Band bottom of a rectangular array of antidots with plane group pm

A particle in the infinite continuum has H = −∇²/(4π²) + V. The cell is spanned by perpendicular vectors of lengths 1 and 0.8. With centres in fractional coordinates, V = 1 in discs of radius 0.17 centred at (1/4, 1/4) and (3/4, 1/4); V = 0.6 in discs of radius 0.13 centred at (0.2, 0.8) and (0.8, 0.8); and V = 0 elsewhere. Bound its least energy E₀.

Bounds are rounded outwards (lower ones down, upper ones up), and each term in a sum's upper bound is rounded up. Percentage widths come from the printed numbers.

The discs fill f = 2×π×0.17²/0.8 ≈ 0.22698 and 2×π×0.13²/0.8 ≈ 0.132732 of the cell. So ⟨V⟩ ≈ 0.306619, its variance is σ² ≈ 0.18075, and 0 ≤ E₀ ≤ 0.3067. Wave vectors are listed in the reciprocal basis, so exp(2πi G·r) is periodic for integers G = (h, j), and |G|² = h² + 1.5625j². The ground state is periodic, and every wave but the constant has kinetic energy t = |G|² ≥ 1. Temple's bound is ⟨V⟩ − σ²/(1 − ⟨V⟩) ≥ 0.045. Capping all those t at 1 lowers H to 1 + V minus the projector on the constant. So E is a lower bound if 1 + V − E is positive, with harmonic mean at least 1. At E = 0.1808 that mean is 1/(0.22698/1.8192 + 0.132732/1.4192 + 0.640288/0.8192) ≈ 1.00010.

The Fourier coefficients are V(G) = Σ V f F S, where F = 2J₁(x)/x at x = 2π|G| × radius, and S is the mean of exp(−2πi G·r) over the centres. Let w sum |V(G)|² over a set of equivalent G, so that by Parseval the w total σ². Off the constant, H ≥ t, so by the Schur complement any E below 1 with Σ w/(t − E) ≤ ⟨V⟩ − E is a lower bound. Try E = 0.2568, with F and w calculated from unrounded values:

G | count | t | x | F | S | w | w/(t − 0.2568) ≤
(1, 0) | 2 | 1 | 1.07, 0.82 | 0.864, 0.919 | 0, 0.309 | 0.00102 | 0.00138
(0, 1) | 2 | 1.5625 | 1.34, 1.02 | 0.793, 0.875 | −i, 0.309 + 0.951i | 0.02680 | 0.02053
(1, 1) | 4 | 2.5625 | 1.71, 1.31 | 0.676, 0.801 | 0, 0.095 + 0.294i | 0.00155 | 0.00068
(2, 0) | 2 | 4 | 2.14, 1.63 | 0.528, 0.702 | −1, −0.809 | 0.05452 | 0.01457
(2, 1) | 4 | 5.5625 | 2.52, 1.93 | 0.391, 0.603 | i, −0.25 − 0.769i | 0.011304 | 0.00214
(0, 2) | 2 | 6.25 | 2.67, 2.04 | 0.337, 0.562 | −1, −0.809 + 0.588i | 0.02683 | 0.00448
(1, 2) | 4 | 7.25 | 2.88, 2.20 | 0.267, 0.506 | 0, −0.25 + 0.182i | 0.000619 | 0.00009
(3, 0) | 2 | 9 | 3.20, 2.45 | 0.162, 0.415 | 0, −0.809 | 0.00143 | 0.00017

The remaining 0.05668, or 31% of σ², has t ≥ 10.25 and adds at most 0.00568. The total, 0.04972, is under ⟨V⟩ − E ≥ 0.04981, so E₀ ≥ 0.2568, which beats 0.1808.

Now keep all waves below t = Λ, and write [g] for a function's matrix in them. Schur's bound subtracts ([V²] − [V]²)/(Λ − E) from [V]. Capping the kinetic energy at Λ replaces [V] by [1/(Λ + V − E)]⁻¹ − Λ + E, since a positive g is at least [1/g]⁻¹. Either way, E is a lower bound if t plus that matrix has no eigenvalue below E.

waves | Λ | Ritz (upper) | Schur | capped | width/(⟨V⟩ − E₀) | time
1 | 1 | 0.31 | 0.10 | 0.18 | 350% | 3 ms
9 | 4 | 0.289 | 0.252 | 0.256 | 89% | 3 ms
23 | 10.25 | 0.2714 | 0.2662 | 0.2664 | 13% | 5 ms
71 | 29 | 0.2699 | 0.2688 | 0.2688 | 3.0% | 15 ms
199 | 80.6 | 0.26957 | 0.26936 | 0.26936 | 0.57% | 0.1 s
603 | 239 | 0.269517 | 0.269475 | 0.269475 | 0.11% | 2.1 s

So 0.269475 ≤ E₀ ≤ 0.269517. From 71 waves on, the width falls about as Λ^−1.5. The Ritz state has kinetic energy 0.033, and 16% and 13% of its weight in the two sets of discs, which fill 23% and 13%.

Second-order perturbation theory has Σw/t ≈ 0.00102 + 0.01715 + 0.00060 + 0.01363 + 0.00203 + 0.00429 + 0.00009 + 0.00016, plus at most 0.00553. Its energy, in [0.2621, 0.2677], is provably too low.

At other strengths:

V scaled by | ⟨V⟩ | capped, one wave | E₀ from 199 waves
−1 | −0.3066 | −0.5216 | [−0.35200, −0.35174]
0.25 | 0.0767 | 0.0663 | [0.07414, 0.07416]
1 | 0.3066 | 0.1808 | [0.26936, 0.26957]
4 | 1.2265 | 0.2956 | [0.7703, 0.7726]